Three-index conditions on a few orbitals: singlet MgBe, (4e, 8o)

The bond length is set to 3.06 Å. H is the Coulomb Hamiltonian of 4 electrons in the 8 natural orbitals of a ¹A₁ CASSCF/cc-pVDZ solution, with 6 inner orbitals (4 a₁, 1 b₁, 1 b₂) kept full. This finite model is defined by its integrals in double precision, and its lower bounds say nothing about the continuum.

Orbitals (C2v labels; main atomic weights):
1 (a₁): σ; Mg 3s 74%, Be 2s 24%
2 (a₁): σ*; Be 2s 74%, Mg 3s 24%
3 (a₁): σ; Be 2p 62%, Mg 3p 35%
4 (b₁), 5 (b₂): π; Be 2p 85%, Mg 3p 14%
6 (b₁), 7 (b₂): π*; Mg 3p 82%, Be 2p 15%
8 (a₁): σ*; Mg 3p 59%, Be 2p 36%

The determinant Φ with occupations |22000000⟩ lies at −214.1725 hartree. E is H's lowest singlet eigenvalue, in millihartree (mEh) from there, and −E will be called the correlation energy. On which orbitals must T1 and T2′ be imposed to mend the DQG lower bound?

Energy bounds are rounded outwards (lower ones down, upper ones up). The gaps and percentages that follow come from the printed numbers.

⟨H⟩ is linear in the one- and two-electron density matrices (the moments), so its minimum under conditions that every state obeys is a lower bound, here certified in interval arithmetic. The minimizing moments are called the optimum. With annihilators a, occupations n = a†a and their total N, ⟨B†B⟩ ≥ 0 for any linear combination B of monomials aa (D), a†a† (Q) or a†a (G). For aaa (T1) or a†aa (T2), the three-electron terms cancel in ⟨B†B + BB†⟩ ≥ 0. T2′ is ⟨B†B + CC†⟩ ≥ 0, where C is of type a†aa and B adds single annihilators to it. The moments are spin-invariant, and obey the sum rules ⟨X(N − 4)⟩ = ⟨XS_z⟩ = 0 for X = 1 or a†a.

Full CI (104 ¹A₁ functions) gives a state Ψ with the leading weights |22000000⟩ 0.832, |20200000⟩ 0.030, |20020000⟩ 0.017, |20002000⟩ 0.017, |11100001⟩ 0.015, |11010100⟩ 0.0090 and occupations 1.869, 1.782, 0.095, 0.068, 0.068, 0.047, 0.047, 0.025. Ψ proves E ≤ −74.9622 and is numerically exact, so a lower bound's gap to that is its own slack. DQG gives E ≥ −78.53 in 0.1 s, a gap of 3.5678 mEh, or 4.8% of the correlation energy.

Restricted to k orbitals, T1 and T2′ are matrices with one row for each operator, or k(2k² − k + 1) spin-adapted rows. The DQG optimum, with (uncertified) occupations 1.853, 1.770, 0.111, 0.072, 0.072, 0.047, 0.047, 0.028, violates them by over 10⁻⁵ on 1 of the 28 pairs, 16 of the 56 triples and 51 of the 70 quadruples of orbitals. An eigenvalue is the least value of a condition's mean square over B with coefficients of norm 1. Each line below adds the conditions on one of the most violated sets to DQG, or on all sets of a size at once, as separate matrices.
orbitals | rows | lowest eigenvalue | E ≥ | DQG gap closed
{1,3} | 14 | −0.0022 | −78.51 | 0.6%
{1,2,3} | 48 | −0.0063 | −78.32 | 5.9%
{1,3,8} | 48 | −0.0041 | −78.35 | 5.0%
{2,3,8} | 48 | −0.0030 | −78.41 | 3.4%
{1,2,3,8} | 116 | −0.011 | −77.12 | 40%
{1,2,3,6} | 116 | −0.0064 | −78.32 | 5.9%
{1,2,3,7} | 116 | −0.0064 | −78.32 | 5.9%
{1,2,3,4} | 116 | −0.0064 | −78.31 | 6.2%
all pairs | 392 | – | −78.51 | 0.6%
all triples | 2688 | – | −78.01 | 15%
all quadruples | 8120 | – | −76.883 | 46%

Now grow the best of those quadruples, 1 [σ], 2 [σ*], 3 [σ] and 8 [σ*], by adding each time the orbital that exposes the lowest eigenvalue. The DQG optimum violates T2′ on the set. For B = a†₃↓a₃↑a₁↑ (braces are anticommutators), {B†, B} = n₁↑n₃↑(1−n₃↓) + (1−n₁↑)(1−n₃↑)n₃↓ = n₃↓ + n₁↑n₃↑ − n₁↑n₃↓ − n₃↑n₃↓ has the mean 0.0042 in Ψ, but −0.0007 in that optimum. With 116 rows on {1,2,3,8} (0.2 s), E ≥ −77.12: 40% of the DQG gap is closed.

Adding orbital 4, 5, 6 or 7 would expose an eigenvalue of −0.0015, −0.0015, −0.00052 or −0.00052, so 4 [π] is next. With 230 rows on {1,2,3,4,8} (0.3 s), E ≥ −77.01: 43% of the DQG gap is closed.

Adding orbital 5, 6 or 7 would expose an eigenvalue of −0.0029, −0.0040 or −0.00047, so 6 [π*] is next. The previous optimum violates T2′ on the enlarged set. Take B₁ = a†₆↓a₄↑a₁↑, B₂ = a†₄↓a₆↑a₁↑ and B₃ = a†₄↓a₄↑a₁↑.
rounded mean of | Ψ | optimum
{B₁†, B₁} = n₁↑n₄↑(1−n₆↓) + (1−n₁↑)(1−n₄↑)n₆↓ = n₆↓ + n₁↑n₄↑ − n₁↑n₆↓ − n₄↑n₆↓ | 0.0291 | 0.0255
{B₂†, B₂} = n₁↑(1−n₄↓)n₆↑ + (1−n₁↑)n₄↓(1−n₆↑) | 0.0129 | 0.0159
{B₃†, B₃} = n₁↑n₄↑(1−n₄↓) + (1−n₁↑)(1−n₄↑)n₄↓ | 0.0056 | 0.0055
{B₁†, B₂} = −[n₁↑ + (1−n₁↑)]a†₄↑a†₄↓a₆↓a₆↑ = −a†₄↑a†₄↓a₆↓a₆↑ | −0.0069 | −0.0065
{B₁†, B₃} = −[n₁↑n₄↑ − (1−n₁↑)(1−n₄↑)]a†₄↓a₆↓ = (1 − n₁↑ − n₄↑)a†₄↓a₆↓ | −0.0108 | −0.0121
{B₂†, B₃} = [n₁↑(1−n₄↓) − (1−n₁↑)n₄↓]a†₆↑a₄↑ = (n₁↑ − n₄↓)a†₆↑a₄↑ | −0.0008 | 0.0002
For B = 2B₁ + B₂ + 4B₃, the last column gives ⟨B†B + BB†⟩ = 4×0.0255 + 0.0159 + 16×0.0055 − 4×0.0065 − 16×0.0121 + 8×0.0002 = −0.0121, against 0.0121 in Ψ. With 402 rows on {1,2,3,4,6,8} (0.7 s), E ≥ −76.436: 59% of the DQG gap is closed.

Adding orbital 5 or 7 would expose an eigenvalue of −0.0028 or −0.00064, so 5 [π] is next. With 644 rows on {1,2,3,4,5,6,8} (1 s), E ≥ −76.194: 65% of the DQG gap is closed.

Orbital 7 [π*] comes last. The previous optimum violates T2′ on the enlarged set. Take B₁ = a†₅↓a₄↑a₁↑, B₂ = a†₄↓a₅↑a₁↑, B₃ = a†₆↓a₇↑a₁↑ and B₄ = a†₇↓a₆↑a₁↑.
rounded mean of | Ψ | optimum
{B₁†, B₁} = n₁↑n₄↑(1−n₅↓) + (1−n₁↑)(1−n₄↑)n₅↓ = n₅↓ + n₁↑n₄↑ − n₁↑n₅↓ − n₄↑n₅↓ | 0.03235 | 0.03515
{B₂†, B₂} = n₁↑(1−n₄↓)n₅↑ + (1−n₁↑)n₄↓(1−n₅↑) | 0.03235 | 0.02956
{B₃†, B₃} = n₁↑(1−n₆↓)n₇↑ + (1−n₁↑)n₆↓(1−n₇↑) | 0.02420 | 0.02516
{B₄†, B₄} = n₁↑n₆↑(1−n₇↓) + (1−n₁↑)(1−n₆↑)n₇↓ | 0.02420 | 0.02455
{B₁†, B₂} = −[n₁↑ + (1−n₁↑)]a†₄↑a†₄↓a₅↓a₅↑ = −a†₄↑a†₄↓a₅↓a₅↑ | −0.02672 | −0.02665
{B₁†, B₃} = [n₁↑ + (1−n₁↑)]a†₄↑a†₆↓a₇↑a₅↓ = a†₄↑a†₆↓a₇↑a₅↓ | 0.00676 | 0.00739
{B₁†, B₄} = [n₁↑ + (1−n₁↑)]a†₄↑a†₇↓a₆↑a₅↓ = a†₄↑a†₇↓a₆↑a₅↓ | −0.00017 | −0.00015
{B₂†, B₃} = [n₁↑ + (1−n₁↑)]a†₅↑a†₆↓a₇↑a₄↓ = a†₅↑a†₆↓a₇↑a₄↓ | −0.00017 | −0.00015
{B₂†, B₄} = [n₁↑ + (1−n₁↑)]a†₅↑a†₇↓a₆↑a₄↓ = a†₅↑a†₇↓a₆↑a₄↓ | 0.00676 | 0.00739
{B₃†, B₄} = −[n₁↑ + (1−n₁↑)]a†₇↑a†₇↓a₆↓a₆↑ = −a†₇↑a†₇↓a₆↓a₆↑ | −0.01634 | −0.01674
For B = B₁ + B₂ − B₃ − B₄, the last column gives ⟨B†B + BB†⟩ = 0.03515 + 0.02956 + 0.02516 + 0.02455 − 2×0.02665 − 2×0.00739 + 2×0.00015 + 2×0.00015 − 2×0.00739 − 2×0.01674 = −0.00132, against 0.00062 in Ψ. With 968 rows on {1,2,3,4,5,6,7,8} (1.9 s), E ≥ −75.0671: 97% of the DQG gap is closed, and 0.1049 mEh (0.14% of the correlation energy) is left.

Leaving one orbital out loses part of the full gain, from DQG to T1 and T2′ on all orbitals:
orbital | occupation in Ψ | E ≥ | share of the full gain lost
1 [σ] | 1.869 | −77.65 | 75%
2 [σ*] | 1.782 | −77.74 | 77%
3 [σ] | 0.095 | −77.38 | 67%
4 [π] | 0.068 | −76.297 | 36%
5 [π] | 0.068 | −76.297 | 36%
6 [π*] | 0.047 | −76.194 | 33%
7 [π*] | 0.047 | −76.194 | 33%
8 [σ*] | 0.025 | −76.605 | 44%

So 6 of the 8 orbitals, with 42% of the rows, bring 60% of what all 8 gain.